The three lowest ³Pᵉ levels of Li⁺, with all forces screened at κ = 0.006

Two electrons move in continuous space around a fixed nucleus of charge 3. In atomic units,
H = p₁²/2 + p₂²/2 − 3exp(−0.006r₁)/r₁ − 3exp(−0.006r₂)/r₂ + exp(−0.006r₁₂)/r₁₂.
The ³Pᵉ sector has L = 1, even parity and antisymmetry in the positions of 1 and 2. It has no s orbitals, so its continuum starts at E∞, the screened 2p energy of Li²⁺. Enclose its lowest levels E₁ ≤ E₂ ≤ E₃, relative to the binding energies Bₖ = E∞ − Eₖ, taking the bound on E₄ from a homotopy.

Bounds and the final ranges are rounded outwards (lower ends down, upper ends up), but Ritz values along the path to the nearest. Gaps, shortfalls and margins come from the printed numbers, unless stated otherwise.

The start. Dropping exp(−0.006r₁₂)/r₁₂ leaves H(0), two electrons in −3exp(−0.006r)/r. Counting nodes in interval arithmetic gives −1.1070896435 ≤ E∞ ≤ −1.1070896433. Every other orbital with l ≥ 1 lies above −0.49, and twice that exceeds E∞, so below E∞ one electron stays in 2p. Screening raises a level by between 0 and 0.018:
orbital | Coulomb | screened ≥ | Coulomb + 0.018
2p | −1.1250 | −1.1071 | −1.1070
3p | −0.5000 | −0.4823 | −0.4820
4p | −0.2813 | −0.2637 | −0.2633
5p | −0.1800 | −0.1627 | −0.1620
6p | −0.1250 | −0.1080 | −0.1070
7p | −0.0918 | −0.0751 | −0.0738
8p | −0.0703 | −0.0540 | −0.0523
9p | −0.0556 | −0.0396 | −0.0376
10p | −0.0450 | −0.0295 | −0.0270
11p | −0.0372 | −0.0221 | −0.0192
Adding E∞, the lowest ³Pᵉ levels of H(0) are at least −2.2142 (2p²), −1.5894 (2p3p), −1.3708 (2p4p), −1.2698 (2p5p), −1.2151 (2p6p), −1.1822 (2p7p), −1.1611 (2p8p), −1.1467 (2p9p), −1.1366 (2p10p) and −1.1292 (2p11p).

The homotopy. H(t) = H(0) + t exp(−0.006r₁₂)/r₁₂ increases with t, so a lower bound on a level holds for all later t. Each step picks a t at which level j is still under the known bound ρ on level j + 1, and bounds level j by Temple's inequality, Eⱼ ≥ ⟨H⟩ − σ²/(ρ − ⟨H⟩), for a function of 117 terms with variance σ². It starts from H(0)'s level 7, and rounds each bound down:
t | known | ⟨H(t)⟩ | σ² | new
0.43 | E₇ ≥ −1.1611 | −1.16153 | 1.59e-7 | E₆ ≥ −1.1619
0.845 | E₆ ≥ −1.1619 | −1.16243 | 3.31e-7 | E₅ ≥ −1.1631
1 | E₅ ≥ −1.1631 | −1.18097 | 4.99e-7 | E₄ ≥ −1.181
So the index falls from 7 to 4, and that level's Ritz value at t = 1 is −1.1810.

The lowest Ritz values along the path, in the homotopy's space of 117 terms:
t | E₁ | E₂ | E₃ | E₄ | E₅
0 | −2.2142 | −1.5893 | −1.3707 | −1.2697 | −1.2150
0.25 | −2.0951 | −1.5208 | −1.3316 | −1.2447 | −1.1978
0.5 | −1.9808 | −1.4570 | −1.2952 | −1.2215 | −1.1820
0.75 | −1.8714 | −1.3980 | −1.2617 | −1.2003 | −1.1675
1 | −1.7668 | −1.3439 | −1.2310 | −1.1810 | −1.1545

Temple and Lehmann. Take the bound on E₄ as ρ = −1.181. No level lies between E₃ and ρ, so (H − E₃)(H + 1.181) ≥ 0. Any ψ with ⟨H⟩ < −1.181 and variance σ² then gives E₃ ≥ ⟨H⟩ − σ²/(−1.181 − ⟨H⟩). Temple's bound uses the third Rayleigh–Ritz function, and Lehmann's the function that maximizes the right-hand side, among
ψ = AP(Ω) exp(−1.5r₁ − 0.65r₂) + AP(Ω − 2) exp(−2.2r₁ − 2.2r₂) − (1 ↔ 2),
where wⱼ = xⱼ + iyⱼ, A = w₁z₂ − z₁w₂, and each P(n) is any polynomial of degree n in r₁, r₂, r₁₂ (absent for n < 0). The table gives the Ritz upper bound, that function's variance, the two lower bounds, and the gap from Lehmann to Ritz.
Ω | terms | Ritz | σ² | Temple | Lehmann | gap/B₃ | seconds
1 | 4 | −0.66 | 0.426 | – | – | – | 0.08
2 | 11 | −1.218 | 0.0121 | −1.55 | −1.34 | 0.98 | 0.2
3 | 23 | −1.2302 | 8.37e-4 | −1.248 | −1.2359 | 0.046 | 0.5
4 | 42 | −1.23096 | 1.11e-4 | −1.2332 | −1.23149 | 0.0043 | 0.9
5 | 69 | −1.231004 | 3.96e-6 | −1.231084 | −1.231041 | 3.0e-4 | 2
6 | 106 | −1.2310051 | 3.61e-7 | −1.2310124 | −1.2310081 | 2.4e-5 | 4
7 | 154 | −1.231005145 | 2.79e-8 | −1.23100571 | −1.23100547 | 2.6e-6 | 7
Up to Ω = 1 the Ritz value exceeds −1.181, so no lower bound is given. At Ω = 3, by the unrounded values, Lehmann gives up about 2.8e-4 in ⟨H⟩ to cut σ² from 8.37e-4 to 2.84e-4. Interval arithmetic certifies −1.23100547 ≤ E₃ ≤ −1.231005145, and the upper bound gives the scale B₃ ≈ 0.1239.

A certificate of 10 terms:
ψ = (1 − 0.684r₂ + 0.0572r₁₂ + 0.147r₂² − 0.0374r₂r₁₂ − 0.0205r₂³ + 0.00406r₂²r₁₂ + 0.00162r₂⁴) A exp(−1.5r₁ − 0.65r₂) + (−0.235r₁r₂ + 0.479r₂r₁₂) A exp(−2.2r₁ − 2.2r₂) − (1 ↔ 2)
has ⟨H⟩ ≈ −1.23013 and σ² ≈ 2.86e-4. Subtracting 2.86e-4/0.04913 gives E₃ ≥ −1.2360, which is 0.040 B₃ short of the upper bound. Refitting without each term in turn, with unrounded coefficients, multiplies the shortfall by 6.1, 5.3, 1.5, 2.8, 1.9, 2.1, 1.9, 3.1, 1.2, 1.8.

Uncertified moments of three trial functions for E₃, where a cusp is the mean logarithmic slope of ψ/A at contact:
function | Ritz, Ω = 3 | Lehmann, Ω = 3 | Ritz, Ω = 7
⟨r₁⟩ = ⟨r₂⟩ | 5.897 | 5.783 | 6.146
⟨r₁₂⟩ | 10.31 | 10.09 | 10.80
⟨1/r₁₂⟩ | 0.1273 | 0.1308 | 0.1223
cusp in r₁ (Kato's value: −1.5) | −1.503 | −1.507 | −1.500
cusp in r₁₂ (Kato's value: 0.25) | 0.199 | 0.194 | 0.247

Level 2. The lower bound on E₃, rounded down, now serves as ρ = −1.232, with
ψ = AP(Ω) exp(−1.5r₁ − 1.1r₂) + AP(Ω − 2) exp(−2.2r₁ − 2.2r₂) − (1 ↔ 2).
Ω | terms | Ritz | σ² | Temple | Lehmann | gap/B₂ | seconds
1 | 4 | −1.248 | 0.0806 | −6.3 | −1.77 | 2.2 | 0.09
2 | 11 | −1.335 | 0.0123 | −1.46 | −1.363 | 0.12 | 0.2
3 | 23 | −1.3429 | 0.00186 | −1.360 | −1.3450 | 0.0089 | 0.5
4 | 42 | −1.34381 | 1.81e-4 | −1.3455 | −1.34395 | 5.9e-4 | 1
5 | 69 | −1.3438709 | 1.28e-5 | −1.34399 | −1.3438801 | 3.9e-5 | 2
6 | 106 | −1.34387419 | 7.42e-7 | −1.3438809 | −1.34387494 | 3.2e-6 | 4
7 | 154 | −1.343874334 | 3.95e-8 | −1.34387469 | −1.343874428 | 4.0e-7 | 7
At Ω = 2, by the unrounded values, Lehmann gives up about 0.0050 in ⟨H⟩ to cut σ² from 0.0123 to 0.00321. So −1.343874428 ≤ E₂ ≤ −1.343874334, and the upper bound gives the scale B₂ ≈ 0.2368.

A certificate of 9 terms:
ψ = (r₂ − 0.142r₁ + 0.294r₁₂ − 0.479r₂² − 0.125r₂r₁₂ + 0.0824r₂³ − 0.0147r₂⁴) A exp(−1.5r₁ − 1.1r₂) + (1.27 + 1.48r₂) A exp(−2.2r₁ − 2.2r₂) − (1 ↔ 2)
has ⟨H⟩ ≈ −1.34300 and σ² ≈ 4.56e-4. Subtracting 4.56e-4/0.111 gives E₂ ≥ −1.3472, which is 0.014 B₂ short of the upper bound. Refitted without each term in turn, the shortfall grows by factors of 6.5, 2.2, 11, 4.1, 7.4, 1.9, 3.4, 7.6, 2.5.

What mattered for E₂. With the space at Ω = 6 restricted in one way at a time, the unrounded bounds lie this far from the unrounded Ritz value at Ω = 7, in units of B₂:
restriction | terms | Ritz above | Lehmann below
full space | 106 | 5.9e-7 | 2.5e-6
without exp(−2.2r₁ − 2.2r₂) | 84 | 3.0e-6 | 4.2e-5
no r₁₂ in P | 37 | 0.0080 | 0.046
even powers of r₁₂ in P | 64 | 1.4e-4 | 0.014
P linear in r₁₂ | 64 | 3.4e-5 | 0.0017
P quadratic in r₁₂ | 83 | 1.0e-6 | 5.1e-5

Level 1. The lower bound on E₂, rounded down, now serves as ρ = −1.344, with
ψ = AP(Ω) exp(−1.5r₁ − 1.5r₂) + AP(Ω − 2) exp(−3.3r₁ − 3.3r₂) − (1 ↔ 2).
Ω | terms | Ritz | σ² | Temple | Lehmann | gap/B₁ | seconds
0 | 1 | −1.72 | 0.0578 | −1.88 | −1.88 | 0.24 | 0.06
1 | 3 | −1.7636 | 0.00693 | −1.781 | −1.7727 | 0.014 | 0.1
2 | 8 | −1.76671 | 4.33e-4 | −1.7678 | −1.76727 | 8.5e-4 | 0.3
3 | 16 | −1.766794 | 5.17e-5 | −1.76692 | −1.766861 | 1.0e-4 | 0.6
5 | 47 | −1.76680215 | 1.30e-6 | −1.7668053 | −1.7668039 | 2.7e-6 | 2
So −1.7668039 ≤ E₁ ≤ −1.76680215, and the upper bound gives the scale B₁ ≈ 0.6597.

A certificate of 8 terms:
ψ = (1 + 0.22r₁₂ + 0.12r₂² − 0.015r₁r₂ − 0.017r₁₂² + 0.0082r₂³ − 0.03r₁r₂² + 0.019r₁r₂r₁₂) A exp(−1.5r₁ − 1.5r₂) − (1 ↔ 2)
has ⟨H⟩ ≈ −1.766741 and σ² ≈ 1.12e-4. Subtracting 1.12e-4/0.422741 gives E₁ ≥ −1.76701, which is 3.2e-4 B₁ short of the upper bound. Refitted without each term in turn, the shortfall grows by factors of 390, 70, 7.8, 1.3, 5.2, 1.3, 5.8, 8.1.

Where the slack in E₁ is. By quadrature, each range of the larger distance holds these shares of the Ritz function's probability and variance:
max(r₁, r₂) | probability at Ω = 3 | σ² at Ω = 2 | σ² at Ω = 3
below 0.7 | 0.2% | 12.7% | 5.2%
0.7 to 1 | 1.4% | 12.3% | 11.6%
1 to 3 | 76.4% | 50.3% | 71.9%
3 to 7 | 22.0% | 24.3% | 10.4%
above 7 | < 0.1% | 0.4% | 0.9%

What the starting level buys:
start at t = 0 | steps in t | E₄ ≥ | margin over E₃'s upper bound, in B₃
E₄ ≥ −1.2698 | none | −1.2698 | too low
E₅ ≥ −1.2151 | 0.565 | −1.2165 | 0.12
E₆ ≥ −1.1822 | 0.49, 0.96 | −1.1848 | 0.37
E₇ ≥ −1.1611 | 0.43, 0.845, 1 | −1.181 | 0.40
E₈ ≥ −1.1467 | 0.39, 0.755, 1, 1 | −1.181 | 0.40
E₉ ≥ −1.1366 | 0.355, 0.69, 1, 1, 1 | −1.181 | 0.40
E₁₀ ≥ −1.1292 | 0.33, 0.64, 0.935, 1, 1, 1 | −1.181 | 0.40

What follows. One unit of energy is about 27.211 eV, and the approximate values come from the lower ends. The last 2 columns show how far each lower bound falls short of the best upper one, divided by that level's scale.
k | Bₖ | ≈ Bₖ in eV | H(0) | Lehmann
1 | 0.65971250 to 0.65971426 | 18.0 | 0.68 | 2.7e-6
2 | 0.236784690 to 0.236784785 | 6.44 | 1.0 | 4.0e-7
3 | 0.123915501 to 0.123915827 | 3.37 | 1.1 | 2.6e-6
The fourth ³Pᵉ level is bound by at most 0.074.